Magnetization steps of spins 1/2 on a ring of 6 diamonds

All 18 sites have spin s = 1/2. H = Σ J Sᵢ·Sⱼ over 30 bonds:
J = 1 on the path 1–2–…–18, 1–3, 1–17, 1–18, 2–4, 4–6, 5–7, 7–9, 8–10, 10–12, 11–13, 13–15, 14–16, 16–18
Bound the lowest energy E(S) of each total spin. With M the total Sᶻ, which M are provably the ground state's in H − hM?

Bounds on E(S) are rounded outwards (lower ones down, upper ones up). Gaps, steps and percentages come from the printed numbers.

The polarized state has E(9) = 30×0.25 = 7.5. A magnon Σ uᵢS⁻ᵢ lowers this by ε if εuᵢ = Σⱼ J sⱼ(uᵢ − uⱼ). Here Σⱼ J sⱼ is 2 on {1,4,7,10,13,16} and 1.5 on {2,3,5,6,8,9,11,12,14,15,17,18}, which leads to ε(ε − 1)(ε − 2)⁷(ε − 3)(ε² − 3ε + 1/2)²(ε² − 3ε + 3/2)² = 0. The largest ε is 3. Magnons are bosons whose hard cores and SᶻSᶻ repulsion (J > 0) only raise the energy, so E(9 − k) ≥ 7.5 − 3k, and ε is the saturation field. A mode with this ε has u = 2 on {1,4,7,10,13,16} and −1 on {2,3,5,6,8,9,11,12,14,15,17,18}.

For S = 4, split H − (37/14)M into solvable pieces and their symmetry images, whose minima add up to a lower bound. S(A) sums the spins on the sites A, and a ⊗ b → c gives the sizes of two spins and of their sum. M′ is a piece's own M:
  (1/14) S₁·S(2,3,17) − (1/7)M′ is least at 1/2 ⊗ 3/2 → 1: (1/14)×(−5/4) − (1/7)×1 = −13/56 [24 images]
  (1/4) S(1,2,3)² − (3/4)M′ is least at spin 1/2: (1/4)×(3/4) − (3/4)×(1/2) = −3/16 [12 images]
  (2/7) S(1,4)·S(2,3) − (2/7)M′ is least at 1 ⊗ 1 → 0: (2/7)×(−2) − (2/7)×0 = −4/7 [6 images]
Bonds in several pieces get their full J: 1/2 + 2/7 + 3×1/14 = 1 on 1–2; 2×1/2 = 1 on 2–3 (and bonds equivalent by symmetry). The pieces' fields total 2×3/4 + 2×2/7 + 4×1/7 = 37/14 on 1, 4, 7, 10, 13, 16; 2×3/4 + 2/7 + 6×1/7 = 37/14 on 2, 3, 5, 6, 8, 9, 11, 12, 14, 15, 17, 18. Subtract the squares' s(s+1) terms, 27/4. The sum is −24×13/56 − 12×3/16 − 6×4/7 − 27/4 = −18, so at M = S, E(S) ≥ −18 + (37/14)S.

A moment bound minimizes ⟨H⟩ requiring only ⟨O†O⟩ ≥ 0 for spin polynomials O of a given degree (at degree 3, scalars and vectors on connected sites), and that S² acts as S(S+1) in the moments used. From degree 2 it also uses two facts about a sector's lowest state: ⟨[H, Sᵢ·Sⱼ×Sₖ]⟩ = 0, and ⟨[O, [H, O]]⟩ ≥ 0 for O = Σ c Sᵢ·Sⱼ. At S = 4 the sizes are 10 (<0.1 s), 221 (0.4 s) and 367 (0.5 s) moments. Certified bounds on E(S), with the pieces retuned for each S:
S | multiplets | magnons ≥ | pieces ≥ | degree 1 ≥ | degree 2 ≥ | degree 3 ≥ | trial ≤
8 | 17 | 4.500 | 4.500 | −6.001 | 4.484 | 4.499 | 4.500
7 | 135 | 1.500 | 1.500 | −8.667 | 1.497 | 1.565 | 1.602
6 | 663 | −1.500 | −1.500 | −11.001 | −1.256 | −1.155 | −1.082
5 | 2244 | −4.500 | −4.500 | −13.001 | −3.674 | −3.529 | −3.451
4 | 5508 | −7.500 | −7.429 | −13.457 | −5.697 | −5.550 | −5.464
3 | 9996 | −10.500 | −9.000 | −13.251 | −7.285 | −7.242 | −7.225
2 | 13,260 | −13.500 | −9.000 | −12.872 | −7.498 | −7.334 | −7.224
1 | 11,934 | −16.500 | −9.000 | −12.309 | −7.566 | −7.413 | −7.319
0 | 4862 | −19.500 | −9.000 | −11.251 | −7.537 | −7.501 | −7.499

Relative to the spectrum's width, about 7.5 + 7.499 = 14.999, the worst gaps to the trial energies are 80% for magnons (at S = 0), 13% for pieces (at S = 4), 70% for degree 1 (at S = 8), 1.8% for degree 2 (at S = 2) and 0.73% for degree 3 (at S = 2).

M = S is lowest wherever its trial energy − hS is below the lower bound − hS′ of every other spin S′. That proves these steps below saturation, with their ends rounded inwards:
  M = 0 between h = 0 and (−7.334 + 7.499)/2 ≈ 0.082
  M = 3 between h = −7.225 + 7.334 = 0.109 and −5.55 + 7.225 = 1.675
  M = 4 between h = −5.464 + 7.242 = 1.778 and −3.529 + 5.464 = 1.935
  M = 5 between h = −3.451 + 5.55 = 2.099 and −1.155 + 3.451 = 2.296
  M = 6 between h = −1.082 + 3.529 = 2.447 and 1.565 + 1.082 = 2.647
  M = 7 between h = 1.602 + 1.155 = 2.757 and 4.5 − 1.602 = 2.898
  M = 8 between h = 4.5 − 1.565 = 2.935 and 7.5 − 4.5 = 3
The widest of these, at 1/3 of the full M, spans 52% of the saturation field. The table leaves M = 1 and 2 undecided.